Local energies for the spin-1 XXZ model on a pentagon

The bonds ⟨ij⟩ are 1–2, 1–5, 2–3, 3–4, 4–5. H = Σ J [Δ SᵢᶻSⱼᶻ − SᵢˣSⱼˣ − SᵢʸSⱼʸ], in the sector whose total Sᶻ is N below its maximum. Enclose the lowest eigenvalue E₀ for
  (a) N = 5; J = 2; Δ = 0
  (b) N = 5; J = 2; Δ = 1

Bounds are rounded outwards (lower ones down, upper ones up). Percentages come from the rounded numbers as printed.

(a) Label each site by its number m of steps down from Sᶻ = 1, and write each coefficient as ψ times the root of the product of the binomial coefficients C(2, m). No off-diagonal element is positive, so by Perron–Frobenius some ground state is nonnegative and has every symmetry. Up to the site permutations (1 2 3 4 5) and (1 2)(3 5), and flipping all spins, the amplitudes (with their weights) are ψ₁ on 22100 (20), ψ₂ on 22010 (20), ψ₃ on 21110 (80), ψ₄ on 21101 (80), ψ₅ on 21020 (20), ψ₆ on 11111 (32). The weight w counts the configurations that share an amplitude, times that product. H is symmetric for the squared norm Σ wψ², and ⟨H⟩ = Σ wψ(Hψ)/Σ wψ². On the amplitudes, H acts as
  (Hψ)₁ = −4ψ₂ − 4ψ₄
  (Hψ)₂ = −4ψ₁ − 8ψ₃
  (Hψ)₃ = −2ψ₂ − 4ψ₄ − 2ψ₅ − 4ψ₆
  (Hψ)₄ = −ψ₁ − 4ψ₃ − 4ψ₄ − ψ₅
  (Hψ)₅ = −8ψ₃ − 4ψ₄ − 4ψ₅
  (Hψ)₆ = −10ψ₃
The row sums are −8, −12, −12, −10, −16, −10, so E₀ ≥ −16 (Gershgorin).

For any positive ψ, the lowest level is a weighted average of the entry-by-entry ratios Hψ/ψ, as the overlap of ψ with that nonnegative ground state shows. So the least ratio is a lower bound (Barta), while ⟨H⟩ is an upper bound. ψ = (3, 4, 4, 3, 6, 4) gives Hψ = (−28, −44, −48, −37, −68, −40), with ratios of about −9.33, −11, −12, −12.33, −11.33, −10. The least gives E₀ ≥ −37/3 ≥ −12.3334, and ⟨H⟩ = (−1680 − 3520 − 15360 − 8880 − 8160 − 5120)/(180 + 320 + 1280 + 720 + 720 + 512) = −3560/311 ≤ −11.4469.

ψ = (6, 9, 10, 8, 15, 9) gives Hψ = (−68, −104, −116, −93, −172, −100), with ratios of about −11.33, −11.56, −11.6, −11.625, −11.47, −11.11. The least gives E₀ ≥ −93/8 = −11.625, and ⟨H⟩ = (−8160 − 18720 − 92800 − 59520 − 51600 − 28800)/(720 + 1620 + 8000 + 5120 + 4500 + 2592) ≤ −11.5111.

ψ = (34, 52, 57, 46, 85, 50) gives Hψ = (−392, −592, −658, −531, −980, −570), with ratios of about −11.53, −11.38, −11.54, −11.54, −11.53, −11.4. The least gives E₀ ≥ −658/57 ≥ −11.5439, and ⟨H⟩ = (−266560 − 615680 − 3000480 − 1954080 − 1666000 − 912000)/(23120 + 54080 + 259920 + 169280 + 144500 + 80000) ≤ −11.5129.

Hence −11.5439 ≤ E₀ ≤ −11.5129, a gap of 0.27% of the trial energy's depth below the best unsymmetrized configuration (at 0). Numerically (uncertified) E₀ ≈ −11.5132, so the lower bound has over 99% of the slack.

(b) Now
  (Hψ)₁ = 2ψ₁ − 4ψ₂ − 4ψ₄
  (Hψ)₂ = −4ψ₁ − 2ψ₂ − 8ψ₃
  (Hψ)₃ = −2ψ₂ − 2ψ₃ − 4ψ₄ − 2ψ₅ − 4ψ₆
  (Hψ)₄ = −ψ₁ − 4ψ₃ − 4ψ₄ − ψ₅
  (Hψ)₅ = −8ψ₃ − 4ψ₄ − 10ψ₅
  (Hψ)₆ = −10ψ₃
The row sums are −6, −14, −14, −10, −22, −10, so E₀ ≥ −22.

ψ = (2, 3, 3, 2, 6, 2) gives Hψ = (−16, −38, −40, −28, −92, −30), with ratios of about −8, −12.67, −13.33, −14, −15.33, −15. The least gives E₀ ≥ −46/3 ≥ −15.3334, and ⟨H⟩ = (−640 − 2280 − 9600 − 4480 − 11040 − 1920)/(80 + 180 + 720 + 320 + 720 + 128) = −7490/537 ≤ −13.9478.

ψ = (3, 6, 7, 5, 17, 5) gives Hψ = (−38, −80, −100, −68, −246, −70), with ratios of about −12.67, −13.33, −14.29, −13.6, −14.47, −14. The least gives E₀ ≥ −246/17 ≥ −14.4706, and ⟨H⟩ = (−2280 − 9600 − 56000 − 27200 − 83640 − 11200)/(180 + 720 + 3920 + 2000 + 5780 + 800) = −4748/335 ≤ −14.1731.

ψ = (11, 22, 28, 19, 71, 20) gives Hψ = (−142, −312, −398, −270, −1010, −280), with ratios of about −12.91, −14.18, −14.21, −14.21, −14.23, −14. The least gives E₀ ≥ −1010/71 ≥ −14.2254, and ⟨H⟩ = (−31240 − 137280 − 891520 − 410400 − 1434200 − 179200)/(2420 + 9680 + 62720 + 28880 + 100820 + 12800) ≤ −14.1903.

Hence −14.2254 ≤ E₀ ≤ −14.1903, a gap of 0.43% of the trial energy's depth below the best unsymmetrized configuration (at −6). Numerically E₀ ≈ −14.1918, so the lower bound has 96% of the slack.